Ternary alloy on the chain: how to share the energy among clusters

The infinite chain has a site at every integer x, and R is the distance between two sites. Each site holds an atom X, Y or Z. An X or Y has the energy −μ, and a pair of them has V, labelled by its symmetry class and species. Z has no energy.

class | R² | example | pairs per site
1 | 1 | 0 to 1 | 1
2 | 4 | 0 to 2 | 1

Bound the ground-state energy per site, E₀, for (V₁_XX, V₁_YY, V₁_XY, V₂_XX, V₂_YY, V₂_XY, μ_X, μ_Y) = (4, 1, 4, −3, 2, −3, 1, 6), (4, −1, 1, 1, 2, −1, 1, 1) and (10, 5, 4, −6, 2, 6, 3, 11).

With θ and P the fractions of sites and of ordered pairs that hold those species, the energy per site is E = V₁_XX P₁_XX + V₁_YY P₁_YY + 2V₁_XY P₁_XY + V₂_XX P₂_XX + V₂_YY P₂_YY + 2V₂_XY P₂_XY − μ_X θ_X − μ_Y θ_Y. If a cluster's energy ε averages to E over its symmetry images, then E₀ ≥ min ε. Equal shares divide each coefficient by the number of such terms in the cluster. Optimized shares, from a linear program, move weight between terms that are congruent under the lattice's symmetries. Consistent marginals also allow differences of congruent products that are not in H, which average to zero too. Every bound is checked exactly on all states. The clusters need not be nested, and a site's letter also stands for its value.

sites | cluster | terms in θ_X, θ_Y, P₁_XX, P₁_YY, P₁_XY, P₂_XX, P₂_YY, P₂_XY | states up to symmetry
3 | a at 0, b at 1, c at 2 | 3, 3, 2, 2, 4, 1, 1, 2 | 18
4 | a at −1, b at 0, c at 1, d at 2 | 4, 4, 3, 3, 6, 2, 2, 4 | 45
5 | a at −1, b at 0, c at 1, d at 2, e at 3 | 5, 5, 4, 4, 8, 3, 3, 6 | 135
7 | a at −2, b at −1, c at 0, d at 1, e at 2, f at 3, g at 4 | 7, 7, 6, 6, 12, 5, 5, 10 | 1134

The 3-site cluster can be checked by hand. The table below lists its states up to symmetry, with their sums of the terms in θ_X, θ_Y, P₁_XX, P₁_YY, P₁_XY, P₂_XX, P₂_YY, P₂_XY, and their energies.
For (4, 1, 4, −3, 2, −3, 1, 6), equal shares for (θ_X, θ_Y, P₁_XX, P₁_YY, P₁_XY, P₂_XX, P₂_YY, P₂_XY) are (−1/3, −2, 2, 1/2, 2, −3, 2, −3), which gives ε₁ ≥ −16/3. Adding (49/30)(aˣ + cˣ) − (49/15)bˣ + (1/10)(aʸ + cʸ) − (1/5)bʸ (aˣ is 1 if a holds X, and otherwise 0), which averages to 0, gives ε₁′ ≥ −18/5.
For (4, −1, 1, 1, 2, −1, 1, 1), equal shares are (−1/3, −1/3, 2, −1/2, 1/2, 1, 2, −1), which gives ε₂ ≥ −2. Adding (1/3)(aˣ + cˣ) − (2/3)bˣ + (1/12)(aʸ + cʸ) − (1/6)bʸ − (1/2)(aʸbˣ + bˣcʸ) + (1/2)(aˣbʸ + bʸcˣ), which averages to 0, gives ε₂′ ≥ −5/4.
For (10, 5, 4, −6, 2, 6, 3, 11), equal shares are (−1, −11/3, 5, 5/2, 2, −6, 2, 6), which gives ε₃ ≥ −8. Adding (11/8)(aˣ + cˣ) − (11/4)bˣ + (1/24)(aʸ + cʸ) − (1/12)bʸ + (1/8)(aʸbˣ + bˣcʸ) − (1/8)(aˣbʸ + bʸcˣ), which averages to 0, gives ε₃′ ≥ −21/4.

abc | sums of its terms | 6ε₁ | 10ε₁′ | 6ε₂ | 4ε₂′ | 6ε₃ | 8ε₃′
ZZZ | 0, 0, 0, 0, 0, 0, 0, 0 | 0 | 0 | 0 | 0 | 0 | 0
ZZX | 1, 0, 0, 0, 0, 0, 0, 0 | −2 | 13 | −2 | 0 | −6 | 3
ZZY | 0, 1, 0, 0, 0, 0, 0, 0 | −12 | −19 | −2 | −1 | −22 | −29
ZXZ | 1, 0, 0, 0, 0, 0, 0, 0 | −2 | −36 | −2 | −4 | −6 | −30
ZXX | 2, 0, 1, 0, 0, 0, 0, 0 | 8 | −3 | 8 | 4 | 18 | 13
ZXY | 1, 1, 0, 0, 1, 0, 0, 0 | −2 | −35 | −1 | −5 | −16 | −42
ZYZ | 0, 1, 0, 0, 0, 0, 0, 0 | −12 | −22 | −2 | −2 | −22 | −30
ZYX | 1, 1, 0, 0, 1, 0, 0, 0 | −2 | 11 | −1 | 2 | −16 | −12
ZYY | 0, 2, 0, 1, 0, 0, 0, 0 | −21 | −36 | −7 | −5 | −29 | −39
XZX | 2, 0, 0, 0, 0, 1, 0, 0 | −22 | −4 | 2 | 4 | −48 | −42
XZY | 1, 1, 0, 0, 0, 0, 0, 1 | −32 | −36 | −10 | −5 | 8 | 22
XXX | 3, 0, 2, 0, 0, 1, 0, 0 | 0 | 0 | 24 | 16 | 6 | 8
XXY | 2, 1, 1, 0, 1, 0, 0, 1 | −10 | −32 | 3 | −1 | 44 | 49
XYX | 2, 1, 0, 0, 2, 1, 0, 0 | −10 | 14 | 6 | 10 | −46 | −42
XYY | 1, 2, 0, 1, 1, 0, 0, 1 | −29 | −33 | −12 | −5 | 13 | 27
YZY | 0, 2, 0, 0, 0, 0, 1, 0 | −12 | −18 | 8 | 6 | −32 | −42
YXY | 1, 2, 0, 0, 2, 0, 1, 0 | 10 | −14 | 12 | 2 | −14 | −38
YYY | 0, 3, 0, 2, 0, 0, 1, 0 | −18 | −30 | 0 | 0 | −24 | −32

For (4, 1, 4, −3, 2, −3, 1, 6), take species X where x ≡ 0 mod 5; species Y for 2, 3; otherwise species Z (5-site cell). Its moments (θ_X, θ_Y, P₁_XX, P₁_YY, P₁_XY, P₂_XX, P₂_YY, P₂_XY) are (1/5, 2/5, 0, 1/5, 0, 0, 0, 1/5), so E₀ ≤ −18/5. The table gives a lowest state of each cluster under equal shares, and its lower bounds. Gaps, in brackets, are relative to the ordering energy (a uniformly random configuration’s energy minus this one’s), −5/3 + 18/5 = 29/15. Consistent marginals gain nothing over optimized shares on these clusters.

sites | lowest state | equal | optimized
3 | XZY | −16/3 (90%) | −18/5
4 | XZYY | −53/12 (42%) | −18/5
5 | YZXZY | −23/5 (52%) | −18/5
7 | YYZXZYY | −466/105 (43%) | −18/5

So E₀ = −18/5. On 3 sites equal shares pick XZY, which, averaged over the cluster's symmetries, gives ⟨bˣ⟩ = 0 but ⟨aˣ⟩ = 1/2, although these are congruent.

For (4, −1, 1, 1, 2, −1, 1, 1), take species X where x ≡ 0 mod 4; species Z for 3; otherwise species Y (4-site cell). Its moments are (1/4, 1/2, 0, 1/4, 1/8, 0, 0, 1/4), so E₀ ≤ −5/4. Gaps, in brackets, are relative to the ordering energy, 5/4. Consistent marginals gain nothing over optimized shares on these clusters.

sites | lowest state | equal | optimized
3 | XYY | −2 (60%) | −5/4
4 | XYYX | −5/3 (33%) | −5/4
5 | XZYYX | −22/15 (17%) | −5/4
7 | XYYZXYY | −51/35 (17%) | −5/4

So E₀ = −5/4. On 3 sites equal shares pick XYY, which gives ⟨aˣbʸ⟩ = 1/2 but ⟨aʸbˣ⟩ = 0.

For (10, 5, 4, −6, 2, 6, 3, 11), take species Y where x ≡ 0 mod 4; species Z for 2; otherwise species X (4-site cell). Its moments are (1/2, 1/4, 0, 0, 1/4, 1/2, 0, 0), so E₀ ≤ −21/4. Gaps, in brackets, are relative to the ordering energy, −11/9 + 21/4 = 145/36. Consistent marginals gain nothing over optimized shares on these clusters.

sites | lowest state | equal | optimized
3 | XZX | −8 (68%) | −21/4
4 | XZXY | −71/12 (17%) | −21/4
5 | XZXYX | −6 (19%) | −21/4
7 | XYXZXYX | −608/105 (13%) | −21/4

So E₀ = −21/4.

The linear programs for the two largest clusters took 0.07 s on 5 sites and 0.7 s on 7 sites.